Metropolis dynamics of the Lifson–Roig helix–coil model

Each residue of an infinite chain is coil (c) or helical (h). A configuration's weight has a factor 3 for each h between two h's and 1/2 for each h that is next to a c. Each site flips at the rate min(1, new weight/old weight). Bound the generator's gap Δ in equilibrium.

All bounds are rounded outwards (lower ones down, upper ones up), and the certificate's g − Σa is rounded down. The percentage width comes from the printed bounds, as does the percentage after “at least”, which is rounded down.

Minus the generator is H = Σhᵢ, where hᵢ flips site i (the dot), and is a projector times the sum g of its two rates:
context | c → h | h → c | g
cc·cc cc·ch cc·hc ch·cc ch·ch hc·cc hc·ch hc·hc | 1/2 | 1 | 3/2
cc·hh ch·hc hc·hh hh·cc hh·ch | 1 | 1/3 | 4/3
ch·hh hh·hc | 1 | 1/18 | 19/18
hh·hh | 1 | 1/108 | 109/108

Path coupling gives Δ ≥ κ if a one-site difference between two copies always heals faster, by κ, than it spreads. It spreads to a neighbour at the difference of that neighbour's two flip rates. The worst contexts, one for each net rate:
context | healing rate | spreading rates at offsets −2,−1,1,2 | net
ccch·hccc | 4/3 | 1/2, 2/3, 2/3, 1/2 | −1
cchh·hhhc | 109/108 | 2/3, 17/18, 35/108, 5/18 | −65/54
cchh·hchc | 19/18 | 2/3, 17/18, 2/3, 0 | −11/9
ccch·hhcc | 19/18 | 1/2, 2/3, 17/18, 2/3 | −31/18
cchh·hhcc | 109/108 | 2/3, 17/18, 17/18, 2/3 | −239/108
So it fails.

On 2 free sites (in parentheses) between fixed ones, the slowest blocks of H are
cc(cc,ch,hc,hh)hc (and 3 more with this spectrum): [[6,−3,−3,0], [−6,12,0,−6], [−6,0,12,−6], [0,−2,−2,4]]/6, characteristic polynomial x(x − 2)(3x² − 11x + 7), eigenvalues 0, (11 − √37)/6, 2, (11 + √37)/6
ch(cc,ch,hc,hh)hc: [[18,−9,−9,0], [−18,36,0,−18], [−18,0,36,−18], [0,−1,−1,2]]/18, characteristic polynomial x(x − 2)(9x² − 28x + 11), eigenvalues 0, (14 − √97)/9, 2, (14 + √97)/9
ch(cc,ch,hc,hh)hh (and 1 more with this spectrum): [[162,−108,−54,0], [−36,144,0,−108], [−108,0,216,−108], [0,−6,−1,7]]/108, characteristic polynomial x(648x³ − 3174x² + 4589x − 1872), eigenvalues 0, 0.693, 1.60, 2.61
hh(cc,ch,hc,hh)hh: [[216,−108,−108,0], [−36,144,0,−108], [−36,0,144,−108], [0,−1,−1,2]]/108, characteristic polynomial x(3x − 4)(162x² − 543x + 331), eigenvalues 0, 0.801, 4/3, 2.55

On 3 free sites, the slowest blocks of H are
cc(ccc,cch,chc,chh,hcc,hch,hhc,hhh)hc (and 3 more with this spectrum): [[27,−9,−9,0,−9,0,0,0], [−18,45,0,−18,0,−9,0,0], [−18,0,45,−18,0,0,−9,0], [0,−6,−6,30,0,0,0,−18], [−18,0,0,0,36,−9,−9,0], [0,−18,0,0,−18,54,0,−18], [0,0,−18,0,−18,0,54,−18], [0,0,0,−6,0,−1,−1,8]]/18, characteristic polynomial x(x − 2)(2x − 7)(108x⁵ − 1200x⁴ + 4901x³ − 9062x² + 7352x − 1926), eigenvalues 0, 0.483, 1.49, 2, 2.04, …
ch(ccc,cch,chc,chh,hcc,hch,hhc,hhh)hc: [[162,−54,−54,0,−54,0,0,0], [−108,270,0,−108,0,−54,0,0], [−108,0,324,−108,0,0,−108,0], [0,−36,−36,180,0,0,0,−108], [−108,0,0,0,270,−54,−108,0], [0,−108,0,0,−108,324,0,−108], [0,0,−36,0,−36,0,180,−108], [0,0,0,−6,0,−1,−6,13]]/108, eigenvalues 0, 0.442, (25 − √73)/12, 1.59, 2.15, …

A short certificate, checked exactly, is M = 0.5{h₁,h₂} + 0.5{h₂,h₃} + {h₁,h₃} + ΣᵢΣ_P aᵢ(P) g(P) Pᵢ ≥ 0, where h = Σg(P) P, with one projector P for each context:
context | g | a₁, a₂, a₃ | g − Σa
cc·cc | 3/2 | 0.45, 0.45, 0.46 | 0.14
cc·ch, hc·cc | 3/2 | 0.2, 0.95, 0.21 | 0.14
cc·hc, ch·cc | 3/2 | 0.5, 0.35, 0.51 | 0.14
cc·hh | 4/3 | 0.65, 0.4, 0.14 | 0.143
ch·ch | 3/2 | 0.4, 0.2, 0.76 | 0.14
ch·hc | 4/3 | 0.5, 0.22, 0.47 | 0.143
ch·hh | 19/18 | 0.5, 0.32, 0.09 | 0.145
hc·ch | 3/2 | 0.2, 1, 0.16 | 0.14
hc·hc | 3/2 | 0.7, 0.23, 0.43 | 0.14
hc·hh | 4/3 | 0.65, 0.25, 0.29 | 0.143
hh·cc | 4/3 | 0.12, 0.42, 0.65 | 0.143
hh·ch | 4/3 | 0.28, 0.26, 0.65 | 0.143
hh·hc | 19/18 | 0.07, 0.3, 0.54 | 0.145
hh·hh | 109/108 | 0.35, 0.2, 0.31 | 0.149
The anticommutators have total weight 1 at each distance up to 2, as in H², and farther terms commute and have products ≥ 0. So the translates of M add up to at most H² − 0.14H, and Δ ≥ 0.14.

The transfer matrix on cc, ch, hc, hh is [[2,2,0,0], [0,0,1,1], [2,2,0,0], [0,0,1,6]]/2. From x(4x³ − 16x² + 10x + 5) = 0 its top eigenvalue is 3.044, with left vector (1, 1, 2.044, 11.44) and right (1, 2.044, 1, 11.44). Unrounded, these give P(ccc) = 0.002416, P(cch) = 0.004938, P(chc) = 0.001208, P(chh) = 0.013821, P(hcc) = 0.004938, P(hch) = 0.010092, P(hhc) = 0.013821, P(hhh) = 0.948766.

Upper bounds. A test function Σₓe^(ikx)uₓ gives Δ ≤ f/S, its Dirichlet form over its variance, per site. Below, [w] is 1 where the string w occurs and 0 elsewhere. For u = [c] at k = 0, f sums probability × rate × |change|² over one direction of each move that contributes: c(h→c)c 0.00121 × 1 × 1; c(h→c)hc 0.000198 × 1 × 1; c(h→c)hh 0.0136 × 1/3 × 1; ch(h→c)c 0.000198 × 1 × 1; ch(h→c)hc 0.000196 × 1/3 × 1; ch(h→c)hh 0.0134 × 1/18 × 1; hh(h→c)c 0.0136 × 1/3 × 1; hh(h→c)hc 0.0134 × 1/18 × 1; hh(h→c)hh 0.922 × 1/108 × 1. S is the Fourier sum of the covariances at all distances, and both come from unrounded values. The best few distinct bounds from each length of string, with k the best multiple of π/2 or π/3 for each u:
u | mean | covariance at distance 0, 1, … | k | S | f | Δ ≤
[c] | 0.0224 | 0.0219, 0.00685, 0.00312 | 0 | 0.0463 | 0.0208 | 0.450
[ch] | 0.0150 | 0.0148, −0.000226, 0.000585 | 0 | 0.01615 | 0.01130 | 0.700
[hh] | 0.963 | 0.0360, 0.0222, 0.00857 | 0 | 0.110 | 0.0498 | 0.453
[chh] | 0.0138 | 0.0136, −0.000191, −0.000191 | 0 | 0.01263 | 0.008997 | 0.713
[hhh] | 0.949 | 0.0486, 0.0350, 0.0216 | 0 | 0.1906 | 0.09192 | 0.483
[hhhh] | 0.935 | 0.0607, 0.0472, 0.0340, 0.0209 | 0 | 0.2931 | 0.1497 | 0.511
Optimizing u on 3, 4, 5, 7, 9 sites (4, 8, 16, 64, 256 parameters, 0.5 s) gives Δ ≤ 0.437, 0.432, 0.430, 0.429, 0.429 at k = 0.

Lower bounds. Let εₘ be the least nonzero level of m consecutive terms with the worst fixed boundary. Terms more than 2 apart commute, so their products are ≥ 0, and ‖h‖ ≤ 3/2. Squaring the block and adding its translates, as Knabe did, then gives Δ ≥ (mεₘ − 2² × 3/2)/(m − 2), which no length below makes positive. More flexibly, a semidefinite program makes Σᵢⱼhᵢhⱼ/(m − |i − j|) − γΣhᵢ/m + Y⊗1 − 1⊗Y ≥ 0 on the block, where Y acts on the excited states of m − 1 terms, within each class of strings that they connect. Over all translates Y cancels and only distant products are missing, so H² ≥ γH and Δ ≥ γ.
m | largest matrix | εₘ ≥ | that boundary | unknowns in Y | γ | seconds
3 | 8 | 0.4415 | ch…hc | 96 | 0.169 | 0.09
4 | 16 | 0.3978 | cc…hc | 448 | 0.268 | 0.2
5 | 32 | 0.3618 | cc…cc | 1920 | 0.354 | 2
6 | 64 | 0.3280 | cc…cc | 7936 | 0.403 | 78
7 | 128 | 0.3224 | cc…cc | – | not run | 0.1
8 | 256 | 0.3284 | cc…cc | – | not run | 0.6

What mattered at m = 5. Each version of that inequality is limited by a worst block state (uncertified), whose products at distance 0, 1, … add up to about the best γ, in units of its energy. With Y = 0 it has 9, 25, 32, 25, 9% of its energy on successive terms (averaged over degenerate states), whereas Y forces equal shares.
version | % of its energy in the leading contexts | products by distance | γ
Y = 0 | cc·hh: 15.7, hh·cc: 15.7, ch·hc: 11.9, ch·hh: 9.8, the rest: 46.9 | 1.3129, −0.7911, −0.5324, 0.0123, 0.0048 | 0.00650
no products beyond distance 2 | cc·hh: 14, hh·cc: 14, ch·hh: 10, hh·hc: 10, the rest: 52 | 1.281, −0.729, −0.358 | 0.194
full | hh·hh: 24, cc·hh: 13, hh·cc: 13, ch·hh: 10, the rest: 40 | 1.213, −0.677, −0.233, 0.028, 0.024 | 0.354

So 0.403 ≤ Δ ≤ 0.429, a width of 6.1% of the upper bound. The level ε₈ ≤ 0.3285, with 3, 9, 16, 22, 22, 16, 9, 3% of its energy on successive terms (averaged over its degenerate states), lies at least 18% below Δ: the ends put it inside the bulk gap.